Effective mass along ∇y from the ground state's density, in an orthorhombic lattice with space group Pbam

In the infinite continuum, H = −∇² + (∇²√ρ)/√ρ has ground state √ρ, where

ρ = 1 − 0.2 C₁ − 0.5 C₂ − 0.5 C₃
C₁ = cos z
C₂ = cos x cos y cos z
C₃ = sin 2x sin y

The coordinates are the phases of the reciprocal basis vectors, in which ∇² = ∂x² + 1.5∂y² + 2∂z². For small k along ∇y the lowest band is φ|k|². Bound φ = m/m*, which is also a mean-field condensate's superfluid fraction at this density.

Bounds are rounded outwards (lower ones down, upper ones up). Percentages come from the printed numbers.

For periodic u, the state √ρ exp(iκ(y + u)) has energy κ²J, where J = ⟨ρ|∇(y + u)|²⟩ is a mean over the cell. The best u is exact to order κ², so φ = min J/1.5. Subdividing the cell proves 0.17 ≤ ρ ≤ 1.83, so φ ≥ 0.17. By Cauchy–Schwarz, any conserved current also gives a lower bound. A uniform one gives φ ≥ 1/⟨1/ρ⟩ ≥ 0.85, and straight streamlines (Leggett) the mean of each line's harmonic mean, φ ≥ 0.89. At fixed y, ρ averages to 1, so no u(y) improves on φ ≤ 1.

Any u has a residual r = ∇·ρ∇(y + u), and correcting it would lower J by exactly ⟨r (−∇·ρ∇)⁻¹ r⟩. Replacing ρ there by its extremes puts the minimum between J − R/0.17 and J − R/1.83, where R = ⟨r (−∇²)⁻¹ r⟩. These 14 waves are needed, with −∇²f = tf:

wave | t | mean square
f₁ = cos x sin y cos z | 4.5 | 1/8
f₂ = sin 2x cos y | 5.5 | 1/4
f₃ = cos x sin y | 2.5 | 1/4
f₄ = sin x cos z | 3 | 1/4
f₅ = sin 2y | 6 | 1/2
f₆ = sin 2x cos y cos z | 7.5 | 1/8
f₇ = sin x cos 2y cos z | 9 | 1/8
f₈ = cos 2x sin 2y | 10 | 1/4
f₉ = cos x sin y cos 2z | 10.5 | 1/8
f₁₀ = sin 3x cos z | 11 | 1/4
f₁₁ = sin 2y cos 2z | 14 | 1/4
f₁₂ = sin 3x cos 2y cos z | 17 | 1/8
f₁₃ = cos 2x sin 2y cos 2z | 18 | 1/8
f₁₄ = cos 4x sin 2y | 22 | 1/4

∇y·∇C₁ = 0, ∇y·∇C₂ = −1.5 f₁ and ∇y·∇C₃ = 1.5 f₂. So u = 0 has r = 0.75 f₁ − 0.75 f₂ and R = 0.75²×(1/8)/4.5 + 0.75²×(1/4)/5.5 ≈ 0.04119, giving 0.838 ≤ φ ≤ 0.985, which gains nothing from below. Next vary u in f₁ and f₂.

−∇·(C₁∇f₁) = (5/4) f₃ + (13/4) f₉
−∇·(C₂∇f₁) = (3/8) f₅ + (5/8) f₈ + (7/8) f₁₁ + (9/8) f₁₃
−∇·(C₃∇f₁) = (1/4) f₄ − f₇ + (5/4) f₁₀ − 2 f₁₂
−∇·(C₁∇f₂) = (11/2) f₆
−∇·(C₂∇f₂) = (1/2) f₄ + (5/4) f₇ + (3/2) f₁₀ + (9/4) f₁₂
−∇·(C₃∇f₂) = (3/4) f₅ − (11/4) f₁₄

With coefficients c₁ and c₂, J = 1.5 − 0.1875 c₁ + 0.375 c₂ + 0.5625 c₁² + 1.375 c₂². Near its minimum, u = 0.17 f₁ − 0.14 f₂ has J ≈ 1.45883 and
r = −0.015 f₁ + 0.02 f₂ + 0.0425 f₃ − 0.01375 f₄ − 0.020625 f₅ − 0.154 f₆ − 0.1725 f₇ + 0.053125 f₈ + 0.1105 f₉ + 0.00125 f₁₀ + 0.074375 f₁₁ − 0.3275 f₁₂ + 0.095625 f₁₃ + 0.1925 f₁₄.
Then R ≈ 0.00265 (its largest parts being 30% from f₁₂, 16% from f₁₄ and 16% from f₇), so 0.9621 ≤ φ ≤ 0.9716. The best u has the symmetry of ∇y·∇ρ, and all such waves up to a cutoff give:

symmetrized waves in u | J/1.5 ≤ | φ ≥ | φ ≤ | width/(1 − φ) | time
5 with t ≤ 5.5 | 0.9725 | 0.9631 | 0.9716 | 29% | 2 ms
12 with t ≤ 9 | 0.9719 | 0.9653 | 0.9713 | 20% | 1 ms
28 with t ≤ 17.5 | 0.9710 | 0.9684 | 0.9708 | 8.1% | 2 ms
62 with t ≤ 31 | 0.97052 | 0.97017 | 0.97049 | 1.1% | 2 ms
137 with t ≤ 55 | 0.970443 | 0.970400 | 0.970439 | 0.13% | 3 ms
305 with t ≤ 94.5 | 0.9704323 | 0.9704282 | 0.9704319 | 0.013% | 11 ms
569 with t ≤ 145 | 0.97043125 | 0.97043080 | 0.97043121 | 0.0014% | 25 ms

So 1.03046974 ≤ m*/m ≤ 1.03047018. Second order in ρ − 1 gives 1 − 0.04119/1.5, which is provably too high, by about 7.1% of 1 − φ. Along ∇x, φ lies in [0.9432, 0.9433], so that direction is heavier. Along ∇z, φ lies in [0.9634, 0.9635], so that direction is heavier.

Changing the modulation gives:

ρ | second order | certified φ
1 − 0.1 C₁ − 0.25 C₂ − 0.25 C₃ | 0.9931 | [0.9930, 0.9931]
1 − 0.5 C₂ − 0.5 C₃ | 0.9725 | [0.9711, 0.9712]
1 − 0.2 C₁ − 0.5 C₃ | 0.9830 | [0.9821, 0.9822]
1 − 0.2 C₁ − 0.5 C₂ | 0.9896 | [0.9891, 0.9892]